Delsarte–Yudin bounds for 11 axes on ℝP² with the dome-shaped repulsion max(0, 1 − (r/0.8)²)²

N = 11 undirected axes in ℝ³ act as classical particles. Two at an angle θ have the distance r = sin θ. The energy E sums max(0, 1 − (r/0.8)²)² over all 55 pairs, and E₀ is its minimum. Particles may coincide.

Bounds are rounded outwards (lower ones down, upper ones up). Gaps and the slack on the trial come from the printed bounds.

Write max(0, 1 − (r/0.8)²)² as f(t), with t = cos²θ. The zonal polynomials of ℝP² are P₁ = (3t − 1)/2, P₂ = (35t² − 30t + 3)/8, P₃ = (231t³ − 315t² + 105t − 5)/16, P₄ = (6435t⁴ − 12012t³ + 6930t² − 1260t + 35)/128, P₅ = (46189t⁵ − 109395t⁴ + 90090t³ − 30030t² + 3465t − 63)/256, … By the addition theorem, each structure factor S_k = 1 + (2/11) Σ_pairs P_k(t) is a sum of squares. For h = Σ c_k P_k,
E = 60.5 c₀ − 5.5 h(1) + Σ_pairs (f − h) + 5.5 Σ_(k≥1) c_k S_k,
so E₀ ≥ 60.5 c₀ − 5.5 h(1) if h ≤ f and c₁, c₂, … ≥ 0. Numerically f = 0.117 + 0.437 P₁ + 0.367 P₂ + 0.108 P₃ − 0.0282 P₄ − 0.0115 P₅ + 0.0130 P₆ + … The negative P₄ term rules out h = f.

Linear programs find h, and interval arithmetic proves h ≤ f. The dual optimum (uncertified) gives a particle w partners at each contact point t, and its first negative S_k shows the least degree worth trying next. Up to degree 1 nothing beats h = 0 noticeably.
degree | t (w) with w ≥ 0.01 | f(t) | lower bound | next S_k ≤ −0.002 (k ≤ 30) | seconds
2 | 0 (4.1), 0.45 (5.9) | 0, 0.02 | 0.644 | S₃ = −0.45 | 0.04
3 | 0.007 (4.1), 0.436 (5.9), 1 (0.08) | 0, 0.014, 1 | 0.925 | S₅ = −0.0063 | 0.05
5 | 0.007 (4.1), 0.437 (5.9), 1 (0.08) | 0, 0.014, 1 | 0.925 | – | 0.04

The best of 300 descents has, numerically, the point group D5d, 3 kinds of site (5 + 5 + 1) and the Delaunay coordinations 5 (×6), 6 (×5). Its pairs lie at t = 0.002 (×5), 0.011 (×10), 0.028 (×5), 0.108 (×5), 0.363 (×5), 0.403 (×5), 0.471 (×5), 0.483 (×10), 0.575 (×5), where f = 0, 0, 0, 0, 1.936×10⁻⁵, 0.004424, 0.03009, 0.03684, 0.1131 (at the unrounded t). Its S_k start 0.0060, 0.0064, 0.0046, 2.8, 0.90, 0.077. Its verified energy gives 0.925 ≤ E₀ ≤ 1.107. Relative to the upper bound, the gap is 42% at degree 2, 16% at 3 and 16% at 5.

A short certificate is exactly
h = 0.1059 + 0.414 P₁ + 0.365 P₂ + 0.115 P₃,
with h ≤ f proved on 9 subintervals. It has h(1) = 0.9999 against f(1) = 1, so E₀ ≥ 0.907. Its slack on the trial is 0.200. From unrounded values, the S_k supply 14.8% of that, including S₁ (6.9%) and S₂ (6.4%). The table shares out the rest, assigning the trial's pairs to the nearest local minimum of f − h.
t | P₁, P₂, P₃ | f | h | pairs | share of slack
0.005 | −0.493, 0.356, −0.28 | 0 | −0.0001 | 25 | 15.1%
0.436 | 0.154, −0.428, 0.003 | 0.0141 | 0.0136 | 30 | 70.1%
1 | 1, 1, 1 | 1.0000 | 0.9999 | 0 | 0%

The same h gives E₀ ≥ 0.05295N² − 0.49995N for every N.
N | lower | upper
9 | −0.211 | 0.287
10 | 0.295 | 0.509
11 | 0.907 | 1.107
12 | 1.625 | 2.025
13 | 2.449 | 2.990
A negative bound says less than E₀ ≥ 0, which holds as f ≥ 0.